Carrying a lower bound's operators from one molecule to another: the π electrons of triplet oxyallyl with its O–C2 bond stretched to 1.45 Å

Triplet oxyallyl (C₃H₄O, SMILES O=C([CH2])[CH2], with its heavy atoms numbered from the left), with its O–C2 bond stretched from 1.25 to 1.45 Å. Bond lengths in Å: C2–C3, C2–C4 1.43. We keep 4 electrons in 4 localized ROHF/6-31G* orbitals of the triplet, and freeze the other 26. Filled in the mean field: 1 = π(C3–C2–C4). Half filled: 2 = p(O), 3 = p(C3) − p(C4). Empty: 4 = π*(C3–C2–C4).

Let a_p and b_p remove an up and a down electron from orbital p, and E_pq = a_p†a_q + b_p†b_q. Then H = Σ h_pq E_pq + ½ Σ (pq|rs) (E_pq E_rs − δ_qr E_ps) is defined by these rounded integrals, with h_pq = h_qp and (pq|rs) = (qp|rs) = (rs|pq). Any others are set to zero. That can drop small repulsion integrals, apart from their mean field, which we add to h. With that and the rounding, this H is only a model of the active space. Energies are in millihartree.
h11 = −1422, h22 = −1334, h33 = −1092, h44 = −1027, h12 = −71, h14 = 120, h24 = −21
(11|11) = 389, (11|22) = 315, (11|33) = 329, (11|44) = 405, (22|22) = 672, (22|33) = 224, (22|44) = 304, (33|33) = 376, (33|44) = 352, (44|44) = 444
(12|12) = 57, (13|13) = 80, (14|14) = 90, (23|23) = 21, (24|24) = 34, (34|34) = 91
(11|12) = −15, (11|14) = −64, (11|24) = 4, (22|12) = 133, (22|14) = −22, (22|24) = 102, (33|12) = −47, (33|14) = 26, (33|24) = −35, (44|12) = −25, (44|14) = −69, (44|24) = −3
(12|14) = −5, (12|24) = 39, (13|23) = −41, (13|34) = 80, (14|24) = −20, (23|34) = −42

E₀ is the lowest energy of this finite-basis H for 4 electrons with total spin 1. ⟨H⟩ is linear in the moments γ_pq = ⟨E_pq⟩ and Γ(pq|rs) = ⟨E_pq E_rs⟩ − δ_qr γ_ps, the spin-free one- and two-electron reduced density matrices (RDMs). As H is real, we can take the state to be real, with γ_pq = γ_qp and Γ(pq|rs) = Γ(rs|pq) = Γ(qp|sr). Minimizing ⟨H⟩ over all values of the moments that meet a chosen set of necessary conditions is a semidefinite program, and gives a lower bound (the variational 2-RDM method, or bootstrap).

Our operators are the excitations E_pq, the triplet excitations M_pq = √6 b_p†a_q, the singlet pairs S_pq = b_q a_p + b_p a_q, the triplet pairs T_pq = √6 a_q a_p, the hole pairs S† and T†, and c_p = √2 a_p and c†. The square roots only clear fractions. Averaging a state over all directions of its spin leaves γ and Γ unchanged, so we always do so, for trial states too. Then γ and Γ determine the averages of our operators' products.

The N-representability conditions that we impose are:
- Sum rules, two for the number of electrons and one for the total spin: Σ γ_pp = 4, Σ_r Γ(pq|rr) = 3γ_pq and Σ Γ(pq|qp) = −4.
- Box bounds: 0 ≤ γ_pp ≤ 2, 0 ≤ Γ(pp|qq) ≤ 4, and any other γ is within ±1 and Γ within ±2.
- ⟨A†A⟩ ≥ 0 for each single operator A above.
- The square O†O has ⟨O†O⟩ ≥ 0 for every real combination O of the operators in a chosen basis, so that their moment matrix ⟨A†B⟩ is positive semidefinite. It has a block for each type of operator, and the constant 1 counts as type E. Complete blocks give the P (S, T), Q (S†, T†) and G (E, M) conditions.

This H is small enough to diagonalize, so we do that first. To make a trial state, we take the main kets of the exact lowest state, and optimize and round their amplitudes. This trial state, which we don't normalize, gives an upper bound. In its kets, pq creates the singlet pair a_p†b_q† + a_q†b_p†, pp creates a_p†b_p†, and a lone p creates a_p†.
ψ = 100|11 2 3⟩ − 15|34 1 2⟩ − 14|44 2 3⟩ + 13|12 3 4⟩ + 6|11 3 4⟩ − 4|22 1 3⟩ − 3|44 1 3⟩
Its energy is U ≈ −3572.929, and its correlation energy, counted from its first ket, is 46. The orbitals hold 1.89, 1.00, 1.00 and 0.11 electrons. By the gap we mean U minus the lower bound, and by a gain or loss a rise or fall of the lower bound. We also solve with complete blocks beforehand, and use that bound and E₀ to judge our progress and decide when to stop.

We start with these operators in the basis:
Complete blocks: S
The bound is then −4024.

At each step we look for single operators or small groups that would rule out the current minimizer, and shortlist them, mainly by cheap estimates that use ψ. We try each candidate by solving again, and keep the one that raises the bound most per operator. Those that we show or work through are picked afterwards: the winner, and a sample that favours large gains and violations. Choices are made before rounding, and ties or very near ties are broken arbitrarily. Gains, losses and computed bounds follow from the rounded gaps, so a very small gain or loss shows as zero. Moments, matrix entries, weights and other diagnostics are each rounded from unrounded values, so they can disagree in the last digits, or show as zero when small. Numbers are computed in floating point unless they are called proved. Proved bounds are rounded outwards, and the windows between them come from the printed numbers, as do percentages. By the minimizer we mean the optimal moments, taken near their analytic centre if they aren't unique.

In tables, O combines the new operators, and perhaps some already in the basis, so that its square has a negative average at the minimizer.

Steps 1 to 9, showing only what we keep:
step | gap | add | O | ⟨O†O⟩ | in ψ | gain
1 | 451 | S12†, S22† | S12† + S22† | −6.3 | 0.02 | 253
2 | 198.2 | S24† | S12† + 0.7 S24† | −1.0 | 0.18 | 50.6
3 | 147.6 | S14† | S12† − S14† + 0.6 S24† | −1.4 | 0.13 | 14.3
4 | 133.3 | S11†, S33† | S11† + S33† | −2.1 | 0.07 | 50.5
5 | 82.8 | E12, E42 | E12 + 0.8 E42 | −2.5 | 0.27 | 25.0
6 | 57.8 | S44† | S11† + 0.2 S44† | −0.18 | 0.013 | 10.9
7 | 46.9 | E33 | E12 − 0.8 E33 | −2.2 | 0.63 | 7.9
8 | 39.0 | S13†, S23†, S34† | S13† − 0.8 S23† + 0.3 S34† | −0.81 | 0.006 | 30.3
9 | 8.66 | E11 | E33 − 0.9 E42 − 0.6 E11 | −2.1 | 0.85 | 3.37

With 14 operators added, the gap is 5.29. We stop here, and accept this gap against the 2.887 that complete blocks would leave. We try removing each operator in turn, but drop none.

The dual solution is a certificate: it writes ⟨H⟩ as the bound plus nonnegative terms, such as weighted squares. A term's slack is its value in ψ, so the slacks add up to the gap and show where the bound, or ψ, falls short. In a tight certificate, an operator's square can therefore have a large weight only if the operator nearly annihilates ψ. A certificate's split into squares isn't unique, so squares that we quote in different places can come from different splits.

The sum-of-squares certificate for the conditions that we chose, rounded to rational numbers and verified in exact arithmetic, proves E₀ ≥ −3578.23. These are some of its main squares:
weight | operator | slack
144 | S34 + 0.29 S13 − 0.22 S23 | 0.5
131 | S13† + 0.29 S34† − 0.24 S23† | 0.5
89 | S24 + 0.46 S22 + 0.2 S12 − 0.14 S33 + … | 0.9
63 | S44 + 0.31 S33 + 0.21 S11 + 0.17 S22 + … | 1.1
To see why S34 and S13 go together, note that S34|34 1 2⟩ = 2 S13|11 2 3⟩. These kets have amplitudes −15 and 100 in ψ, so they cancel in S34 + 0.3 S13. Its square averages to 0.0030 in ψ, against 0.10 for S34 alone.
Note that S13†|34 1 2⟩ = S34†|11 2 3⟩ and S13†|12 3 4⟩ = −S34†|11 2 3⟩. In ψ, |34 1 2⟩, |12 3 4⟩ and |11 2 3⟩ have amplitudes −15, 13 and 100, so they cancel in S13† + 0.28 S34†. Its square averages to 0.0030 in ψ, against 0.089 for S13† alone.
Note that S24|34 1 2⟩ = S12|11 2 3⟩ and S24|12 3 4⟩ = −S12|11 2 3⟩. In ψ, |34 1 2⟩, |12 3 4⟩ and |11 2 3⟩ have amplitudes −15, 13 and 100, so they cancel in S24 + 0.28 S12. Its square averages to 0.0042 in ψ, against 0.089 for S24 alone.

With the trial state, we have proved −3578.23 ≤ E₀ ≤ −3572.92, a window of 5.31, or 12% of ψ's correlation energy. Our earlier diagonalization gave E₀ ≈ −3573.12, so the lower bound is off by 5.11 and the upper by 0.20.

The next molecule: Triplet cyanonitrene (CN₂, SMILES N#C[N], with its heavy atoms numbered from the left), with its N1–C–N3 angle set to 160°. It lies in the yz plane. Bond lengths in Å: N1–C, C–N3 1.21. We keep 4 electrons in 4 localized ROHF/cc-pVDZ orbitals of the triplet, and freeze the other 16. Filled in the mean field: 1 = π(N1–C–N3). Half filled: 2 = px(N1) − px(N3), 3 = p(N1) − p(N3). Empty: 4 = π*(N1–C–N3). We choose molecules whose active orbitals, when localized, have the same pattern of σ and π bonds, if any. We number each one's orbitals to match the last as well as we can, by their integrals and mean-field density, and carry each operator over by those numbers. H now has these integrals:
h11 = −1767, h22 = −1653, h33 = −1571, h44 = −1270, h14 = 22
(11|11) = 452, (11|22) = 391, (11|33) = 416, (11|44) = 469, (22|22) = 454, (22|33) = 420, (22|44) = 412, (33|33) = 456, (33|44) = 436, (44|44) = 509
(12|12) = 11, (13|13) = 139, (14|14) = 101, (23|23) = 18, (24|24) = 9, (34|34) = 121
(11|14) = −39, (22|14) = 34, (33|14) = 47, (44|14) = −39
(12|24) = 8, (13|34) = 121

As before, we first diagonalize H, solve with complete blocks, and make a trial state:
ψ = 50|11 2 3⟩ − 6|44 2 3⟩ − 5|34 1 2⟩ − 4|13 2 4⟩
Its energy is U ≈ −4484.145, and its correlation energy, counted from its first ket, is 44. The orbitals hold 1.93, 1.00, 1.00 and 0.07 electrons.

With the same 24 operators, the bound is −4742.1 and the gap is 258.0. This is what removing some of them would lose, for the last H and for this one:
operator | loss before | loss now
S12 | 8.73 | 5.2
S14 | 8.41 | 5.6
S23 | 13.47 | 0.0
S24 | 66.9 | 5.2
S12† | 190.5 | 1.2
S14† | 1.33 | 0.0
S24† | 5.83 | 1.2
S44† | 7.78 | 7.4

Step 1. The gap is 258.0. We try 16 candidates, and show 8.
Terms with most slack, taking at most one from each block: 95(2 + Γ(13|34)) has 164; the square of E12 − 0.75 E42 with weight 70 has 48.
add | O | ⟨O†O⟩ | in ψ | gain
E14 | E14 − 0.8 E33 | −2.3 | 0.69 | 181.0
E14, E22 | E14 + 0.7 E22 − 0.7 E33 | −5.1 | 0.03 | 226.3
E14, E22, E41 | E14 + E22 + 0.6 E41 | −4.6 | 1.4 | 240.6
M14, M33 | M14 − 0.6 M33 | −0.66 | 0.57 | 46.6
M31, M34 | M34 + 0.6 M31 | −0.42 | 1.4 | 16.8
T13, T34 | T34 + 0.8 T13 | −3.8 | 1.5 | 170.4
T12†, T24† | T12† − 0.7 T24† | −2.9 | 1.7 | 108.4
T13†, T34† | T13† + 0.8 T34† | −3.6 | 1.4 | 149.2
We keep E14, which moves an electron from π*(N1–C–N3) to π(N1–C–N3). Since E14 takes an electron from the nearly empty π*(N1–C–N3), it nearly annihilates ψ, and its square averages to only 0.027 there. The new certificate has E14 in the square of E14 − 0.89 E33 + 0.38 E11, with weight 67.

Step 2. The gap is 77.0. We try 10 candidates.
As a check, we then solve for each operator not yet in block E, with these gains: the constant → 22.2; E13 → 0.0; E21 → 0.0; E22 → 45.3; E23 → 0.0; E24 → 0.0; E31 → 0.0; E32 → 0.0; E34 → 0.0; E41 → 14.0; E43 → 0.0; E44 → 5.5.
The best of these is also the best of our candidates. We keep E22, which counts the electrons in px(N1) − px(N3). Note that E22|11 2 3⟩ = 0.5 E11|11 2 3⟩. So this ket of ψ is annihilated by E22 − 0.5 E11. Its square averages to 0.025 in ψ, against 1.0 for E22 alone. The new certificate has E22 in the square of E14 + 0.84 E22 − 0.44 E11 + …, with weight 60.

Step 3. The gap is 31.7. We try 10 candidates.
As a check, we then solve for each operator not yet in block E, with these gains: the constant → 16.0; E13 → 0.0; E21 → 0.1; E23 → 0.0; E24 → 0.1; E31 → 0.0; E32 → 0.0; E34 → 0.0; E41 → 14.3; E43 → 0.0; E44 → 16.0.
The best of these is also the best of our candidates. We keep the constant.

If a square averages to −v at the minimizer, forcing it up to zero should raise the bound by about kv²/2, where k is its stiffness. A new operator often gains more than that, since it allows other squares too. One extra solve gives the stiffness of every square: 1/k = gᵀ(∇²Φ)⁻¹g, where g is the gradient of that average with respect to the independent moments, and Φ = −μ Σ log det is the interior-point solver's barrier, summed over the blocks and scalar inequalities, at the central path's point with μ = gap/200. These estimates can be a poor guide, so we leave them out at steps where box bounds account for much of the gap.

Step 4. The gap is 15.72. We try 6 candidates, and show 3.
Terms with most slack: the square of S11† + 0.55 S33† + 0.23 S44† + 0.08 S14† + … with weight 56 has 2.8; the square of S44 + 0.38 S33 + 0.24 S11 − 0.09 S14 + … with weight 49 has 2.7; the square of E14 + 0.97 E22 − 0.24 E33 − 0.84 + … with weight 82 has 2.2.
add | lowest eigenvector of the enlarged matrix | eigenvalue −v | eigenvector's square in ψ | k | kv²/2 | gain
E13, E31, E34 | 0.9 E34 + 0.4 E31 + 0.3 E13 | −0.10 | 0.017 | 260 | 1.3 | 4.43
E24 | 0.9 E24 − 0.4 E12 + 0.04 E42 | −0.0037 | 0.027 | 370 | <0.01 | 0.01
E41 | 0.8 E14 + 0.4 E22 − 0.4 E33 + 0.2 E41 + … | −0.094 | 0.030 | 1000 | 4.4 | 6.64
We keep E41, which moves an electron from π(N1–C–N3) to π*(N1–C–N3). Note that E14|44 2 3⟩ = E41|11 2 3⟩. These kets have amplitudes −6 and 50 in ψ, so they cancel in E14 + 0.12 E41. Its square averages to 0.00038 in ψ, against 0.027 for E14 alone. The new certificate has E41 in the square of E22 + 0.83 E14 + 0.14 E41 − 0.93 + …, with weight 93, and its cross terms with E41 supply 27 of the coefficient 68 of Γ(14|22) in ⟨H⟩.

Steps 5 and 6, showing only what we keep:
step | gap | add | O | ⟨O†O⟩ | in ψ | gain
5 | 9.08 | M14, M33, M41 | M14 − 0.2 M33 − 0.15 M41 | −0.047 | 0.025 | 1.29
6 | 7.79 | E31, E34 | E34 + 0.3 E31 | −0.024 | 0.0020 | 0.49

With 9 operators added, the gap is 7.30. We stop here, and accept this gap against the 4.01 that complete blocks would leave. We try removing each operator in turn, and drop E11, E12, E42, S23 and S23†, which add little. The gap is then 7.43.

The sum-of-squares certificate for the conditions that we chose, rounded to rational numbers and verified in exact arithmetic, proves E₀ ≥ −4491.58. These are some of its main squares:
weight | operator | slack
196 | S13† + 0.28 S34† | 0.4
144 | S34 + 0.29 S13 | 0.3
39 | M14 − 0.17 M33 − 0.14 M41 | 0.6
34 | E34 + 0.32 E31 | 0.1
Since M14 takes an electron from the nearly empty π*(N1–C–N3), it nearly annihilates ψ, and its square averages to only 0.17 there.

With the trial state, we have proved −4491.58 ≤ E₀ ≤ −4484.14, a window of 7.44, or 17% of ψ's correlation energy. Our earlier diagonalization gave E₀ ≈ −4484.60, so the lower bound is off by 6.98 and the upper by 0.46.

Here is a summary, with the gap that each H has if we give it the final basis, or complete blocks:
molecule | gap at first | added | dropped | kept | gap then | with the final basis | with complete blocks
1 | 451 | 14 | 0 | 24 | 5.29 | 680 | 2.887
2 | 258.0 | 9 | 5 | 28 | 7.43 | 7.43 | 4.01